Klein–Gordon levels of a spinless particle in the exponential well, from both sides

In the continuum in three dimensions (ħ = c = 1, unit mass), (E − V)²ψ = (1 − ∇²)ψ with V = −e^(−0.2r). Bound the lowest positive E for ℓ = 0, ℓ = 1 and ℓ = 2. Errors are relative to the binding energy 1 − E.

Bounds are rounded outwards (lower ones down, upper ones up). Errors come from the printed numbers.

In each sector, and for any φ(r), completing a square gives 1 − ∇² ≥ M = 1 + φ′ + (2ℓ + 2)φ/r − φ². A solution needs (E − V)² ≥ M somewhere, and V ≤ 0, so E ≥ inf L with L = V + √M. From above, a trial energy E < 1 is at or above the level once ⟨(E − V)²⟩ ≥ 1 + ⟨p²⟩ in some state, so any reduced radial function u gives E ≤ ⟨V⟩ + √(1 + ⟨p²⟩ − ⟨V²⟩ + ⟨V⟩²). From a simple start, and with coefficients from convex optimization, each step adds the term that does best and can be rounded and proved in interval arithmetic, with near ties going to the shorter formula. A few of the others, picked by rank, are compared with it, using unrounded and uncertified optima. The tables give L at a few radii, the lower bound's error, and the time to round and prove it. Errors are measured from the middle of a validated node count's interval.

Take ℓ = 0.
1. With φ = 0.5, M = 1/r + 0.75 and L ≥ 0.444, tightest at r ≈ 1.8.
2. Adding e^(−0.5r) removes 96% of the error. That gain would be 97% as large with r e^(−0.2r) and 29% with r/√(100 + r²). With φ = 0.784 − 0.771e^(−0.5r), M = 1.568/r + 0.385344 − 1.542e^(−0.5r)/r + 1.594428e^(−0.5r) − 0.594441e^(−r) and L ≥ 0.5087, tightest at r ≈ 2.6.
3. Adding r/(100 + r²) removes 55% of the error. That gain would be 99.5% as large with r e^(−0.1r) and 8.4% with 1/(0.5 + r). With φ = 0.7 − 0.667e^(−0.5r) + 2.58r/(100 + r²), M = 1.4/r + 0.51 − 1.334e^(−0.5r)/r + 1.2673e^(−0.5r) + 7.74/(100 + r²) − 3.612r/(100 + r²) − 0.444889e^(−r) + 3.44172r e^(−0.5r)/(100 + r²) − 11.8164r²/(100 + r²)² and L ≥ 0.5102, tightest at r ≈ 1.0 and 3.2.
4. Adding 1/(2 + r) removes 96% of the error. That gain would be 91% as large with r e^(−0.5r) and 24% with r/(0.2 + r). With φ = 0.805 − 0.367e^(−0.5r) + 2.732r/(100 + r²) − 0.876/(2 + r), φ′ + 2φ/r = 1.61/r + 0.1835(r − 4)e^(−0.5r)/r + 2.732(300 + r²)/(100 + r²)² − 0.876(4 + r)/(r(2 + r)²) and L ≥ 0.51139, tightest at r ≈ 1.3 and 3.5.
A node count gives 0.5114439 < E < 0.5114440.
step | L(0.4) | L(1.2) | L(2.2) | L(3.5) | L(6) | error | time
1 | 0.880 | 0.472 | 0.453 | 0.521 | 0.656 | 14% | 10 ms
2 | 0.5108 | 0.5106 | 0.5091 | 0.5113 | 0.5425 | 0.56% | 70 ms
3 | 0.5235 | 0.5104 | 0.5109 | 0.5104 | 0.5212 | 0.25% | 0.1 s
4 | 0.511826 | 0.511392 | 0.511416 | 0.511394 | 0.512304 | 0.011% | 0.2 s
u = r e^(−0.55r) has ⟨p²⟩ = 0.3025, ⟨V⟩ = −1331/2197 ≈ −0.6058 and ⟨V²⟩ = 1331/3375 ≈ 0.3944, so the root is about 1.1292 and E ≤ 0.524 (2.6%). u = r e^(−0.821√(r² + 6.25)) has ⟨p²⟩ ≈ 0.3070543, ⟨V⟩ ≈ −0.6232650 and ⟨V²⟩ ≈ 0.4077950, so the root is about 1.1347769 and E ≤ 0.511512 (0.014%). The Schrödinger level, near 0.5294 with its rest mass, is too high by about 3.7%.

Take ℓ = 1.
1. With φ = 0.6, M = 2.4/r + 0.64 and L ≥ 0.651, tightest at r ≈ 3.0.
2. Adding r e^(−0.1r) removes 86% of the error. That gain would be 99% as large with e^(−0.5r). With φ = 0.24 + 0.1536r e^(−0.1r), M = 0.96/r + 0.9424 + 0.768e^(−0.1r) − 0.089088r e^(−0.1r) − 0.02359296r²e^(−0.2r) and L ≥ 0.6823, tightest at r ≈ 2.7 and 8.4.
3. Adding r e^(−0.5r) removes 93% of the error. That gain would be 99% as large with e^(−0.5r). With φ = 0.001 + 0.2105r e^(−0.1r) + 0.1525r e^(−0.5r), M = 0.004/r + 0.999999 + 1.0525e^(−0.1r) − 0.021471r e^(−0.1r) − 0.04431025r²e^(−0.2r) + 0.7625e^(−0.5r) − 0.076555r e^(−0.5r) − 0.0642025r²e^(−0.6r) − 0.02325625r²e^(−r) and L ≥ 0.68707, tightest at r ≈ 2.9 and 6.7.
A node count gives 0.687415 < E < 0.687416.
step | L(1) | L(2.2) | L(3.5) | L(5.1) | L(8) | error | time
1 | 0.925 | 0.672 | 0.655 | 0.693 | 0.768 | 12% | 20 ms
2 | 0.7616 | 0.6842 | 0.6844 | 0.6871 | 0.6826 | 1.6% | 70 ms
3 | 0.68888 | 0.68739 | 0.68720 | 0.68751 | 0.68812 | 0.11% | 0.1 s
u = r² e^(−0.62r) has ⟨p²⟩ = 0.3844, ⟨V⟩ ≈ −0.47347 and ⟨V²⟩ ≈ 0.24711, so the root is about 1.16682 and E ≤ 0.6934 (1.9%). u = r² e^(−0.769√(r² + 6.25)) has ⟨p²⟩ ≈ 0.385946, ⟨V⟩ ≈ −0.481886 and ⟨V²⟩ ≈ 0.250451, so the root is about 1.169491 and E ≤ 0.68761 (0.062%).

Take ℓ = 2.
1. With φ = 0.6, M = 3.6/r + 0.64 and L ≥ 0.791, tightest at r ≈ 4.0.
2. Adding r e^(−0.1r) removes 92% of the error. That gain would be 99% as large with r/(100 + r²). With φ = 0.25 + 0.1318r e^(−0.1r), M = 1.5/r + 0.9375 + 0.9226e^(−0.1r) − 0.07908r e^(−0.1r) − 0.01737124r²e^(−0.2r) and L ≥ 0.813, tightest at r ≈ 3.7 and 8.8.
3. Adding e^(−0.5r) removes 89% of the error. That gain would be 83% as large with r e^(−0.5r). With φ = 0.43 + 0.0818r e^(−0.1r) − 0.395e^(−0.5r), M = 2.58/r + 0.8151 + 0.5726e^(−0.1r) − 0.078528r e^(−0.1r) − 0.00669124r²e^(−0.2r) − 2.37e^(−0.5r)/r + 0.5372e^(−0.5r) + 0.064622r e^(−0.6r) − 0.156025e^(−r) and L ≥ 0.81482, tightest at r ≈ 2.7 and 6.0.
A node count gives 0.8150346 < E < 0.8150347.
step | L(2) | L(3.4) | L(4.9) | L(6.9) | L(10) | error | time
1 | 0.892 | 0.797 | 0.797 | 0.826 | 0.865 | 13% | 10 ms
2 | 0.8353 | 0.8133 | 0.8142 | 0.8142 | 0.8138 | 1.1% | 50 ms
3 | 0.81524 | 0.81490 | 0.81489 | 0.81490 | 0.81751 | 0.12% | 0.1 s
u = r³ e^(−0.63r) has ⟨p²⟩ = 0.3969, ⟨V⟩ ≈ −0.356553 and ⟨V²⟩ ≈ 0.145157, so the root is about 1.174254 and E ≤ 0.8178 (1.5%). u = r^3.87 e^(−0.822r) has ⟨p²⟩ ≈ 0.4111021, ⟨V⟩ ≈ −0.3666329 and ⟨V²⟩ ≈ 0.1490661, so the root is about 1.1817173 and E ≤ 0.815085 (0.027%).

Without the node counts, the best bounds above put the steps from one of these levels to the next between 0.17555 and 0.17622, and between 0.12721 and 0.12802.